Weighted cluster bounds for the spinless t–V model on the NbO net at n = 4/9

Spinless fermions move on an infinite three-dimensional lattice with sites A, B and C in each cell. Each cell's bonds, with the far end's cell offset in brackets, are B–A(1,0,0), C–A(1,0,0), A–B(0,1,0), C–B(0,1,0), A–C(0,0,1), B–C(0,0,1). Each site has four bonds.

  H = Σ_bonds [−t T_ij + V n_i n_j],

with T_ij = c†_i c_j + h.c. and n_i = c†_i c_i. Here t = 1 and V = −0.5. There are n = 4/9 fermions per site, or 4/3 per cell, and e is the ground-state energy per site. How well do clusters of 2 to 14 sites bound e from below?

Bounds are rounded outwards (lower ones down, upper ones up). Unless stated otherwise, gaps and percentages come from the printed numbers.

Single bonds. First write H as a sum of two-site operators h.
  6 per cell: h = −T_12 − 0.5 n_1 n_2. With N = 0 to 2 fermions the lowest levels are 0, −1 and −0.5.
A bond holds N = 8/9 on average, and the cheapest mixture has N = 0 and 1, with weights 1/9 and 8/9, so e ≥ 2 × [1/9 × (0) + 8/9 × (−1)] ≥ −1.7778.

Upper bounds come from trial states. Uncorrelated sites, filled at random, have energy −16/81. A Hartree–Fock state with about equal densities on all sites gives e ≤ −1.0160. Separate rods holding 13/18 of the bonds, in matrix-product states of bond dimension 50, give e ≤ −0.8770. A gap is the distance from a lower bound to −1.0160, relative to the energy −16/81 + 1.0160 ≈ 0.8185 gained over the uncorrelated sites.

Anderson's clusters. Averaging a ground state over the lattice's symmetries keeps its energy and gives equivalent terms equal means. All sites are equivalent. So if a cluster operator h has the same total coefficient, for each type of term, as one cell of H − μ Σ n_i, then 3e − (4/3)μ = ⟨h⟩, which is at least the lowest level λ of h over all sectors of particle number. Each bound has its own best μ, and a cluster's means refer to a mixture of the lowest states of h with the right density. The table gives the lower bound on e when each total is shared equally, and when the shares are optimized. Sites are named by position, so B100 is site B of cell (1,0,0).
row | sites | shape | bonds | largest sector | equal weights | optimized | gap | seconds
(a) | A000 B000 C001 | path | 2 | 3 | −1.5049 | −1.4844 | 57% | <0.1
(b) | A000 B000 C001 B011 | star | 3 | 6 | −1.3027 | −1.2741 | 32% | <0.1
(c) | A000 B000 C001 B011 A101 | star | 4 | 10 | −1.1805 | −1.1463 | 16% | <0.1
(d) | A000 B000 C000 C001 B010 A100 | 6-ring | 6 | 20 | −1.3431 | −1.3431 | 40% | <0.1
(e) | A000 B000 A001 C001 B011 A101 | tree | 5 | 20 | −1.3052 | −1.1426 | 15% | <0.1
(f) | A000 B000 C000 C001 B010 B011 A100 | 6-ring, one dangling site | 7 | 35 | −1.3659 | −1.2693 | 31% | 0.2
(g) | A000 B000 A001 C001 B011 A101 A111 | tree | 6 | 35 | −1.2607 | −1.1423 | 15% | 0.2
(h) | A000 B000 C000 C001 B010 B011 C011 A100 | 6-ring, two dangling sites | 8 | 70 | −1.3139 | −1.2501 | 29% | 0.2
(i) | A000 B000 A001 C001 B011 C012 A101 A111 | tree | 7 | 70 | −1.2052 | −1.1358 | 15% | 0.2
(j) | A000 B000 C000 C001 B010 B011 C011 A100 A111 | two 6-rings | 10 | 126 | −1.3131 | −1.2490 | 28% | 0.3
(k) | A000 B000 C000 C001 B010 B011 C011 A101 A110 | tree | 8 | 126 | −1.1886 | −1.1340 | 14% | 0.3
(l) | A000 B000 C000 C001 B010 B011 C011 A100 A101 A111 | two 6-rings, one dangling site | 11 | 252 | −1.2826 | −1.1400 | 15% | 1
(m) | A000 B000 A001 B001 C001 B011 C012 A101 A111 B111 | tree | 9 | 252 | −1.2496 | −1.1349 | 15% | 0.8
(n) | A000 B000 C000 C001 B010 B011 C011 A100 A101 C101 A111 B111 | three 6-rings | 14 | 924 | −1.2619 | −1.1394 | 15% | 3
(o) | A000 B000 C000 C001 B010 B011 C011 A100 A101 C101 A110 B110 | 6-ring, six dangling sites | 12 | 924 | −1.1902 | −1.1268 | 14% | 1
(p) | A000 C001 B010 A011 B011 C011 C012 B021 A101 A111 B111 A112 C112 B122 | four 6-rings | 17 | 3432 | −1.2562 | −1.2077 | 23% | 4
(q) | A000 B000 C000 A001 C001 B010 B011 C011 C012 A101 A110 A111 C112 B121 | 6-ring, eight dangling sites | 14 | 3432 | −1.2110 | −1.1218 | 13% | 6
With equal weights (d), (e), (f), (g), (h), (i), (j), (k), (l), (m), (n), (o), (p) and (q) each lose to some smaller cluster. Optimized, (c) with 5 sites beats every equal-weight row. At equal size, optimized (e) beats (d), (g) beats (f), (i) beats (h), (k) beats (j), (m) beats (l), (o) beats (n) and (q) beats (p) despite having fewer bonds.

Number the sites as listed, from 1. Row (a) has bonds 13 23. Its optimized weights, at μ = −1.17, round to
  h = −6(T_13 + T_23)/2 − 3(n_1 n_3 + n_2 n_3)/2 + 1.37(n_1 + n_2)/2 + 2.14 n_3.
With 0, 1, 2, … fermions the lowest levels are about 0.00, −2.892, −2.895, 0.51. The proved minimum gives e ≥ [−2.8953 − 1.17 × 4/3]/3 = −1.4851. A separate certificate, not shown, has less rounded coefficients, and its own minimum over all particle numbers gives −1.4844.

Row (c) has bonds 13 23 34 35. Its optimized weights, at μ = −1.11, round to
  h = −6(T_13 + T_23 + T_34 + T_35)/4 − 3(n_1 n_3 + n_2 n_3 + n_3 n_4 + n_3 n_5)/4 + 1.38(n_1 + n_2 + n_4 + n_5)/4 + 1.95 n_3.
The levels are about 0.00, −1.958, −1.913, −1.913, −1.960, 0.33. The proved minimum gives e ≥ [−1.9598 − 1.11 × 4/3]/3 = −1.1466. A separate certificate with less rounded coefficients gives −1.1463.

Row (e) has bonds 14 24 35 45 46. Its optimized weights, at μ = −1.12, round to
  h = −4.26(T_14 + T_24 + T_46)/3 − 0.09 T_35 − 1.65 T_45 − 1.61(n_1 n_4 + n_2 n_4 + n_4 n_6)/3 − 0.16 n_3 n_5 − 1.23 n_4 n_5 + 0.74(n_1 + n_2 + n_6)/3 + 0.08 n_3 + 1.88 n_4 + 0.66 n_5.
The levels are about 0.00, −1.938, −1.935, −1.918, −1.932, −1.929, 0.36. The proved minimum gives e ≥ [−1.9382 − 1.12 × 4/3]/3 ≥ −1.1439. A separate certificate with less rounded coefficients gives −1.1426.

Row (k) has bonds 14 15 24 35 46 48 57 59. In its certificate, at μ = −1.12, h is the sum over rows of the coefficient times the average of the operators.
operators | equal share | mean at equal shares (uncertified) | optimized coefficient, rounded
T_ij, total −6:
  T_14, T_15 | 1/4 | 0.41 | −2.02
  T_24, T_35, T_46, T_48, T_57, T_59 | 3/4 | 0.51 | −3.98
n_i n_j, total −3:
  n_1 n_4, n_1 n_5 | 1/4 | 0.43 | −1.8
  n_2 n_4, n_3 n_5, n_4 n_6, n_4 n_8, n_5 n_7, n_5 n_9 | 3/4 | 0.15 | −1.2
n_i, total 3.36:
  n_1 | 1/9 | 0.81 | 0.91
  n_2, n_3, n_6, n_7, n_8, n_9 | 2/3 | 0.34 | 0.5
  n_4, n_5 | 2/9 | 0.58 | 1.95
The levels are about 0.00, −1.12, −1.909, −1.906, −1.910, −1.907, −1.910, −1.908, −0.96, 0.36. The proved minimum gives e ≥ [−1.9105 − 1.12 × 4/3]/3 ≥ −1.1347. A separate certificate with less rounded coefficients gives −1.1340. Equal weights let ⟨n_1⟩ exceed ⟨n_2⟩ by 0.47, and the optimum brings both to about 0.44.

Reweighting (k) gains 0.0546, or 32% of its gap at equal weights. By the unrounded bounds of separate runs, reweighting only n_i gives 94% of that gain, only n_i n_j gives 37% and only T_ij gives 11%. Reweighting all but n_i gives 37%, all but n_i n_j gives 98% and all but T_ij gives 95%.

The gap 0.1180 of (k) splits among the terms of H by the difference of their uncertified means:
term | coefficient per site | mean in the bound | in the best trial state | part of the gap
T_ij | −2 | 0.4852 | 0.4327 | 0.105
n_i n_j | −1 | 0.1636 | 0.1507 | 0.013

Result: −1.1218 ≤ e ≤ −1.0160, a gap of 13%. The lower bound comes from row (q), by a separate certificate that is not shown.